Delsarte–Yudin and Cohn–Woo three-point bounds for 10 particles on the sphere S² with the long-range repulsion −√r

N = 10 classical particles lie on the unit sphere in ℝ³, and r is the chord between two. The energy E sums −√r over all 45 pairs, and E₀ is its minimum.

Bounds are rounded outwards (lower ones down, upper ones up). The percentages that pairs and triples leave or close come from the printed bounds.

With t = x·y = 1 − r²/2, a pair has f(t) = −(2 − 2t)^(1/4). The zonal polynomials of S² are P₁ = t, P₂ = (3t² − 1)/2, P₃ = (5t³ − 3t)/2, P₄ = (35t⁴ − 30t² + 3)/8, P₅ = (63t⁵ − 70t³ + 15t)/8, … By the addition theorem, each structure factor S_k = 1 + (1/5) Σ_pairs P_k(t) is a sum of squares. For h = Σ c_k P_k,
E = 50 c₀ − 5 h(1) + Σ_pairs (f − h) + 5 Σ_(k≥1) c_k S_k,
so E₀ ≥ 50 c₀ − 5 h(1) if h ≤ f and c₁, c₂, … ≥ 0.

Where should h touch f? The uniform moments are ⟨t^j⟩ = 0, 1/3, 0, 1/5, 0, … If S₁ to S_m vanished, a particle's 9 partners would have Σ t^j = 10⟨t^j⟩ − 1 = −1, 7/3, −1, 1, −1, … up to j = m. Rule m, the Gauss or Radau quadrature for these sums, puts w partners at each root t of a polynomial. As f's derivatives are nonnegative, its Hermite interpolant there is an h ≤ f. Each has c_k ≥ 0, and proves E₀ ≥ 5 Σ w f. The last column is the rule's own 1 + Σ w P_(m+1)(t), which no real configuration can make negative. All entries are calculated from the unrounded t and w.
m | polynomial | t (w) | f(t) | lower bound | S_(m+1)
1 | 9t + 1 | −1/9 (9) | −1.221 | −54.95 | −3.3
2 | (t + 1)(6t − 1) | −1 (2.14), 1/6 (6.86) | −1.414, −1.136 | −54.109 | −2.8
3 | 9t² + 3t − 2 | −2/3 (4), 1/3 (5) | −1.351, −1.075 | −53.8883 | −0.65
4 | (t + 1)(5t² + t − 1) | −1 (0.56), −0.558 (3.79), 0.358 (4.66) | −1.414, −1.329, −1.064 | −53.87166 | 2.1
At m = 5, 5t³ + 15t² + 3t − 3 has a root outside (−1, 1). Rule 4 has S₆ = 3.6, S₇ = −1.3, S₈ = 0.61, S₉ = 0.67, S₁₀ = 1.4. Imposing S_k ≥ 0 up to k = 18 gives −53.86973.

For an explicit h of degree 4, round the nodes to −1, −0.55, −0.55, 0.35, 0.35 (doubled where h is tangent). Calculated unrounded and shown to 7 decimals, f's divided differences are
order 0: −1.4142136, −1.3269068, −1.3269068, −1.06779, −1.06779
order 1: 0.194015, 0.2140172, 0.2879076, 0.4106885
order 2: 0.0444494, 0.0821004, 0.1364232
order 3: 0.0278896, 0.0603586
order 4: 0.0240511
h = −1.4142136 + 0.194015(t + 1) + 0.0444494(t + 1)(t + 0.55) + 0.0278896(t + 1)(t + 0.55)² + 0.0240511(t + 1)(t + 0.55)²(t − 0.35)
= −1.1898612 + 0.2974962t + 0.1190718t² + 0.0699791t³ + 0.0240511t⁴
= −1.1453604 + 0.3394836 P₁ + 0.0931246 P₂ + 0.0279916 P₃ + 0.0054974 P₄.
Here f − h = (t + 1)(t + 0.55)²(t − 0.35)² f⁽⁵⁾(ξ)/120 ≥ 0, h(1) = −0.679263 and E₀ ≥ −53.8718.

Could real particles follow rule 4? Call its shells A, B, C. The polynomials ℓ_a = Σ ℓ_ak P_k that are 1 on shell a and 0 on the others are 0.2222 + 0.3333 P₁ + 1.1111 P₂, 0.0616 − 1.5851 P₁ − 1.6466 P₂, 0.7162 + 1.2517 P₁ + 0.5355 P₂. Sums of their products would be uniform averages, so a pair in shell c, at t, would carry 10 Σ ℓ_ak ℓ_bk P_k(t)/n_k − ℓ_a(1)δ_bc − ℓ_b(1)δ_ac triangles with the other sides a and b, where n_k = 1, 3, 5 counts harmonics. The table uses the unrounded t and ℓ, and takes each triangle on one of its sides.
ab on c | Gram determinant | count
AA on A | −4 | −0.741
AB on A | −2.428 | 1.409
AC on A | −0.412 | −1.113
BB on A | −1.247 | −2.914
BC on A | −0.04 | 5.291
CC on A | −0.513 | 0.48
BB on B | −0.283 | 1.526
BC on B | 0.472 | 1.687
CC on B | 0.288 | 2.195
CC on C | 0.707 | 1.817
The count is negative for AA on A, AC on A and BB on A. The count is positive, although a negative determinant forbids the triangle, for AB on A, BC on A, CC on A and BB on B.

For three distinct particles x, y, z let u = x·y, v = x·z, p = y·z − uv and q = (1 − u²)(1 − v²). The zonal polynomials of the azimuths about x become Q₀ = 1, Q₁ = p, Q₂ = 2p² − q, Q₃ = 4p³ − 3pq, Q₄ = 8p⁴ − 8p²q + q², Q₅ = 16p⁵ − 20p³q + 5pq², … Averaged over triples, M_k[i, j] = 8⟨u^i v^j Q_k⟩ + ⟨u^(i+j) (1 − u²)^k⟩ is positive semidefinite, by the same addition theorem, and the Gram determinant requires q ≥ p². A semidefinite program adds this up to total degree D, and interval arithmetic verifies its bound.
D | moments | nearest shells t (w) with w > 0.06, uncertified | lower bound | seconds
8 | 40 | …, −0.78 (1.2), −0.64 (0.8), −0.43 (2), 0.13 (0.4), 0.38 (4.2) | −53.86730 | 0.2
10 | 66 | …, −0.77 (1.7), −0.49 (2.2), 0.01 (0.6), 0.3 (1.7), 0.42 (2.6) | −53.86344 | 0.5
12 | 101 | …, −0.61 (2.2), −0.3 (1), 0.21 (1.4), 0.4 (3.1), 0.53 (0.1) | −53.862742 | 0.9
14 | 146 | …, −0.49 (1.3), −0.2 (0.6), 0.2 (1.2), 0.38 (2.2), 0.44 (1.2) | −53.862279 | 3.0
16 | 203 | …, −0.56 (0.9), −0.39 (1.2), 0.16 (1.2), 0.26 (0.5), 0.41 (3.1) | −53.8621168 | 23
At D = 16 the partners aren't all resolved into sharp shells. Each t is a group's mean, and the rms spread about the means is 0.03.

The best of 1000 numerical descents has, numerically, the point group D4d and 2 kinds of site (8 + 2). Its pairs lie at t = −1 (×1), −0.759 (×8), −0.649 (×4), −0.419 (×8), 0.176 (×8), 0.407 (×8), 0.419 (×8), where f = −1.414, −1.369, −1.348, −1.298, −1.133, −1.043, −1.038 (at the unrounded t). Its verified energy gives −53.8621168 ≤ E₀ ≤ −53.8621031. Random positions average −50.912, so the correlation energy (the amount that the upper bound saves) is 2.950. Pairs alone leave 0.26% of the correlation energy. Triples close 31.9% of that at D = 8, 82.5% at D = 10, 91.6% at D = 12, 97.7% at D = 14 and 99.8% at D = 16, leaving 0.00046%.

At D = 10 the gain over pairs (uncertified) falls to 95% without q ≥ p², 7% without M₁, 31% without M₂ and 71% without M₃. It stays above 95% without any one of M₀, M₄ and M₅. At D = 16, no pair's slack can exceed the gap, so interval bounds on it show that a ground state has every r ≥ 0.73.